Ground-state energy of soft matter in 5 dimensions with the flat-topped repulsion exp(−(r/1.28)⁸)

Identical classical particles lie in 5 dimensions at mean density 1, with the pair energy v(r) = exp(−(r/1.28)⁸). They may coincide. Bound e₀, the infimum of the energy per particle e over all periodic configurations, with any cell and any number of particles in it.

Bounds are rounded outwards (lower ones down, upper ones up). Unless stated otherwise, gaps come from the printed bounds, and shares of the gap are rounded so that they add up.

Poisson summation gives, for any smooth and rapidly falling radial h,
e = [ĥ(0) − h(0)]/2 + ½ Σ n (v − h)(r) + ½ Σ m ĥ(k),
where n is the mean number of partners at distance r, m ≥ 0 is the Bragg intensity at |k| > 0 (1 for each reciprocal vector of a lattice), and transforms use exp(−2πik·x). The first term is Cohn and Kumar's bound if h ≤ v and ĥ ≥ 0. Numerically v̂(0) = 16.22, and v̂ dips to −0.46 at k = 0.87, so h = v isn't allowed. The D₅* crystal has its first Bragg shell at 1.231, and putting that at the dip would take (1.231/0.87)⁵ = 5.7 particles per site.

The best trial crystal from a wider scan, and four of its rivals, with each pair on a site costing v(0) = 1. Both v and e use the unrounded r, and e covers all shells, with the tail bounded.
crystal | per site | first three r (n) on other sites | v(r) | e, at most
D₅ | 4 | 1.625 (160), 2.297 (360), 2.814 (960) | 0.00119, <10⁻¹², <10⁻¹² | 1.596
A₅⁺³ | 4 | 1.587 (120), 1.943 (120), 2.509 (528) | 0.00379, <10⁻¹², <10⁻¹² | 1.728
D₅ | 3 | 1.534 (120), 2.169 (270), 2.656 (720) | 0.0143, <10⁻¹², <10⁻¹² | 1.858
A₅⁺² | 4 | 1.552 (80), 1.792 (120), 2.37 (240) | 0.00939, 3.92×10⁻⁷, <10⁻¹² | 1.876
D₅ | 5 | 1.699 (200), 2.402 (450), 2.942 (1200) | 6.64×10⁻⁵, <10⁻¹², <10⁻¹² | 2.007
Thick alternating slabs of two crystals do better: D₅ with 4 per site (volume 0.94 per particle, e ≤ 1.681) and D₅ with 3 per site (volume 1.17 per particle, e ≤ 1.255). The lever rule gives them 17/23 and 6/23 of the particles, so e₀ ≤ 1.570.

A certificate of degree 3. With x = 0.6πr² and y = πk²/0.6, the transform takes x, x², x³ times e⁻ˣ to 2.5 − y, 8.75 − 7y + y², 39.375 − 47.25y + 13.5y² − y³ times 0.6^(−5/2) e⁻ʸ. So
h = (0.994 + 0.119x + 0.0894x² − 0.0298x³) e⁻ˣ has
ĥ = 0.6^(−5/2) (0.900375 + 0.66325y − 0.3129y² + 0.0298y³) e⁻ʸ.
Interval arithmetic proves h ≤ v and ĥ ≥ 0. It's nearly tight at r = 0 (v = 1.000, h = 0.9940), r = 1.61 (v = 0.001902, h = 0.001765) and k = 1.05 (ĥ = 0.00039). With ĥ(0) = 3.2288 it gives e₀ ≥ 1.11.

Higher degrees, verified in the same way, with the best of five widths. Gaps are relative to the upper bound. The shells (uncertified) are the first with a weight over 0.001 in the relaxed optimum, the cheapest n, m ≥ 0 that obey Poisson's formula to that degree. No configuration need have them.
degree | x/πr² | r (n) | k (m) | lower bound | gap | seconds (for that width)
3 | 0.6 | 0 (1.91), 1.606 (178) | 1.048 (61.9) | 1.146 | 27% | 0.03
7 | 0.6 | 0 (2.26), 1.603 (163), 2.494 (890) | 0.999 (50), 1.555 (274) | 1.322 | 16% | 0.04
15 | 0.6 | 0 (2.31), 1.603 (161), 2.437 (668) | 0.993 (48.6), 1.509 (202) | 1.346 | 14% | 0.05
27 | 0.8 | 0 (2.31), 1.603 (161), 2.433 (655) | 0.993 (48.6), 1.507 (198) | 1.347 | 14% | 0.1
Degree 41 gave no better verified bound. So 1.347 ≤ e₀ ≤ 1.570.

The gap, from unrounded values, shell by shell in the best trial state (within a slab, m is multiplied by its density):
crystal, per site | shell | n or m | share of gap
D₅, 4 | r = 0 | 3 | under 0.1%
D₅, 4 | r = 1.605 | 160 | 0.1%
D₅, 4 | k = 0.881 | 10.6 | 33.8%
D₅, 4 | k = 0.985 | 34 | 0.2%
D₅, 3 | r = 0 | 2 | under 0.1%
D₅, 3 | r = 1.583 | 120 | 2.3%
D₅, 3 | k = 0.894 | 8.55 | 7.1%
D₅, 3 | k = 0.999 | 27.4 | 0.1%
The density difference between the slabs, which is intensity near k = 0, supplies 7.7%. Farther shells supply 48.7%.

The last h also proves e₀ ≥ 1.847ρ − 0.5 at every density ρ. If no two particles are closer than r₀, h ≤ v is only needed beyond it, and degree 41 gives e ≥ 1.428 for r₀ = 0.2, e ≥ 1.540 for r₀ = 0.3 and e ≥ 2.023 for r₀ = 0.5. So no configuration that keeps all particles 0.5 apart can reach e₀.